Particular solutions in a convex triangle

The vertices are A(0, 0), B(4, 1) and C(3, 3), anticlockwise. Enclose the lowest eigenvalues of the continuum −∇² with hard walls.

Bounds are rounded outwards (lower ones down, upper ones up), and the relative error ε is rounded up.

In polar coordinates about a corner, with θ = 0 on the next side and continuous across the polygon, write [ν] = J_ν(2.4r) sin νθ. If ν is a multiple of 180°/angle, this vanishes on both adjacent sides. The sum u of the terms below solves −∇²u = 2.4²u exactly, and is fitted to be small on the walls. Every fit starts from an accurate finite-element estimate of the level.

corner | angle | terms | r, θ at (2.8, 1.6) | value there
A | 30.96° | 0.83[5.813] | 3.225, 15.7° | 0.28573
B | 77.47° | 0.59[2.323] − 0.23[4.647] + 0.13[6.970] | 1.342, 36.9° | 0.26794
C | 71.57° | 1[2.515] + 0.46[5.030] + 0.16[7.546] | 1.414, 36.9° | 0.44501

side | u at its midpoint, corner by corner | proved bound on its size along the side
AB | −0.007 | 0.023
BC | 0.0086 | 0.020
CA | −0.0069 | 0.018

On the disc of radius 0.8 about (2.8, 1.6), the angular mean of u is 0.9987 J₀(2.4r), whose square integrates to 0.9987²π×0.8²(J₀² + J₁²), with J₀ = 0.2702 and J₁ = 0.5806 at the rim. So ‖u‖ ≥ 0.906. Then ε = (wall maximum)√area/‖u‖ ≤ 0.023√4.5/0.906 ≤ 0.054, and Moler–Payne puts a level between 2.4²/(1 ± ε), in [5.46, 6.09]. It is λ₁, since finite elements prove λ₂ ≥ 10.7. Longer sums, with the wavenumber refitted, give:

terms | relative error ε | lower | upper | time
8 | 0.045 | 5.50 | 6.03 | 70 ms
16 | 0.0061 | 5.732 | 5.804 | 0.1 s
24 | 0.0024 | 5.754 | 5.782 | 0.1 s
32 | 0.00099 | 5.762 | 5.774 | 0.2 s
40 | 0.00054 | 5.7647 | 5.7710 | 0.2 s
48 | 0.00033 | 5.7659 | 5.7698 | 0.3 s

With one corner left out and all 24 terms placed at the others, ε is 0.0015 without A (ν = 5.813), 0.00096 without B (ν = 2.323) and 0.00064 without C (ν = 2.515).

Higher levels are enclosed in the same way, and numbered by finite-element bounds on their neighbours.

level | the one before ≤ | the next ≥ | ε, 48 terms | enclosure
2 | 5.77 | 15.8 | 0.00062 | 10.881 to 10.895
3 | 10.9 | 16.9 | 0.0018 | 15.974 to 16.032
4 | 16.1 | 23.9 | 0.00089 | 17.147 to 17.179